Temple's bound for an excited level of He₃H₂⁷⁺ as a piece of the square lattice

Nuclei 1–5, of charges 2, 1, 2, 2, 1, are fixed in the xy plane at (0,0), (0,1), (0,2), (1,1) and (2,1), in units of 3. An electron in ℝ³, at distances r₁, …, r₅ from them, has H = −½Δ − 2/r₁ − 1/r₂ − 2/r₃ − 2/r₄ − 1/r₅ in atomic units. We enclose the lowest level E that transforms like y under C₂v, about the centroid, from a trial function's mean ⟨H⟩ and variance σ².

Bounds are rounded outwards (lower ones down, upper ones up), and gaps come from the printed numbers. Each basis's ⟨H⟩ and Eckart's numerator are rounded up, and ρ and Eckart's denominator down.

The point group C₂v makes the sites within {1,3} equivalent. The distances, which the sums use unrounded, are
site | to 1 | to 2 | to 3 | to 4 | to 5 | others' charge/distance, summed
1 | 0 | 3 | 6 | 4.24 | 6.71 | 1.29
2 | 3 | 0 | 3 | 3 | 6 | 2.17
4 | 4.24 | 3 | 4.24 | 0 | 3 | 1.61
5 | 6.71 | 6 | 6.71 | 3 | 0 | 1.43

All trial functions below have E's symmetry. If ρ is at most the next level of that symmetry, then ⟨(H−E)(H−ρ)⟩ ≥ 0, so E ≥ ⟨H⟩ − σ²/(ρ − ⟨H⟩) once ⟨H⟩ < ρ. Birman–Schwinger with N Sturmian shells on each of the 5 sites and a bounded tail certifies these floors under the first three such levels:
N | lowest | second | third | time
2 | −8.01 | −4.51 | −4.51 | 20 ms
4 | −5.13 | −2.62 | −2.48 | 20 ms
6 | −4.13 | −2.27 | −2.01 | 30 ms
8 | −3.71 | −2.19 | −1.91 | 70 ms
12 | −3.43 | −2.16 | −1.86 | 0.7 s
14 | −3.384 | −2.145 | −1.853 | 2.6 s
So take ρ = −2.15.

As a first trial function u, add up
2e^(−0.3rᵢ²) + 10e^(−1.5rᵢ²) + 9e^(−10rᵢ²) for i = 1, and its negative for i = 3.
With T = −½Δ and V = T − H, normalized u has ⟨T⟩ = 1.81, ⟨V⟩ = 5.07, ‖Tu‖² = 12.54, 2⟨Tu,Vu⟩ = 37.15 and ⟨V²⟩ = 38.89. So ⟨H⟩ is in [−3.26, −3.25] and σ² = ‖Hu‖² − ⟨H⟩² ≈ 12.54 − 37.15 + 38.89 − 10.61, from unrounded integrals, is at most 3.68, which gives E ≥ −3.26 − 3.68/1.1 ≥ −6.61.

Now give each site Gaussians with exponents 0.03×2.5ʲ, j = 0–32 for s, 0–16 for p, 0–7 for d and 2–5 for f, and keep their combinations of that symmetry; the interval integrals take 8.1 s. Temple uses the Ritz vector, and Lehmann's bound is Temple's maximized over the basis, which grows in j or in angular momentum, whichever gives the smaller σ². The split is the percentage of σ² within 0.06 of a site, from 0.06 to 0.6, and beyond 0.6 (uncertified).
basis | size | ⟨H⟩ | σ² ≤ | split | Temple | Lehmann | its gap/(−E)
s, j≤4 | 5 | −3.059 | 3.79 | 35/55/10 | −7.23 | −5.61 | 77%
s, j≤7 | 8 | −3.279 | 3.21 | 85/14/1 | −6.13 | −4.89 | 49%
s, j≤11 | 12 | −3.286 | 0.676 | 96/1/3 | −3.89 | −3.78 | 15%
s, j≤16 | 17 | −3.2868 | 0.0884 | 78/2/20 | −3.365 | −3.364 | 2.3%
s, j≤21 | 22 | −3.2868 | 0.0268 | 26/7/67 | −3.311 | −3.310 | 0.70%
sp, j≤21 | 107 | −3.29812 | 0.00828 | 83/1/16 | −3.3054 | −3.3051 | 0.21%
sp, j≤26 | 112 | −3.29812 | 0.00212 | 33/3/64 | −3.3000 | −3.2997 | 0.048%
spd, j≤26 | 160 | −3.298537 | 0.000856 | 81/1/18 | −3.29929 | −3.29927 | 0.022%
spd, j≤32 | 166 | −3.298537 | 0.000207 | 22/5/73 | −3.29872 | −3.29871 | 0.0052%
spdf, j≤32 | 206 | −3.2985596 | 9.51×10⁻⁵ | 48/8/44 | −3.298643 | −3.298640 | 0.0024%
In the last row Temple's bound is 9.51×10⁻⁵/1.15 ≈ 8.3×10⁻⁵ under ⟨H⟩, and beats the Sturmian floor −3.384.

Raising the top exponent from 715 to 69849 divides σ² by 7.6 and lifts Temple's bound by 0.53, while the unrounded ⟨H⟩ moves by 4×10⁻⁵.

Leaving out some of the 206 functions moves the two unrounded bounds as follows:
left out | ⟨H⟩ rises by | Lehmann falls by
j>11 | 3.4×10⁻⁵ | 0.18
exponents up to 0.075 | 4.9×10⁻⁷ | 1.5×10⁻⁶
p | 0.0029 | 0.0038
d | 0.00026 | 0.00027
f | 2.2×10⁻⁵ | 6.2×10⁻⁵
those on {1,3} | 0.72 | 0.61
those on {2} | 6.0×10⁻⁵ | 0.00012
those on {4} | 1.5×10⁻⁵ | 1.0×10⁻⁵
those on {5} | 1.5×10⁻⁷ | 4.5×10⁻⁷

The second level's floor from N = 2, −4.51, is under E itself and can't serve as ρ. With ρ = −2.62 from N = 4, Temple's last gap would be 0.00014 in place of 8.3×10⁻⁵. Lehmann's method with two levels under ρ = −1.86 gives E ≥ −3.298624. Its floor for the second level of this symmetry, with the second Ritz value, puts that level in [−2.1344, −2.1328], which is [1.1641, 1.1659] above E. By Eckart's inequality, at most (⟨H⟩ − E)/(ρ − E) ≤ 6.5×10⁻⁵/1.14 ≤ 5.8×10⁻⁵ of the last Ritz vector's squared norm lies outside the true state. Altogether −3.298624 ≤ E ≤ −3.2985596.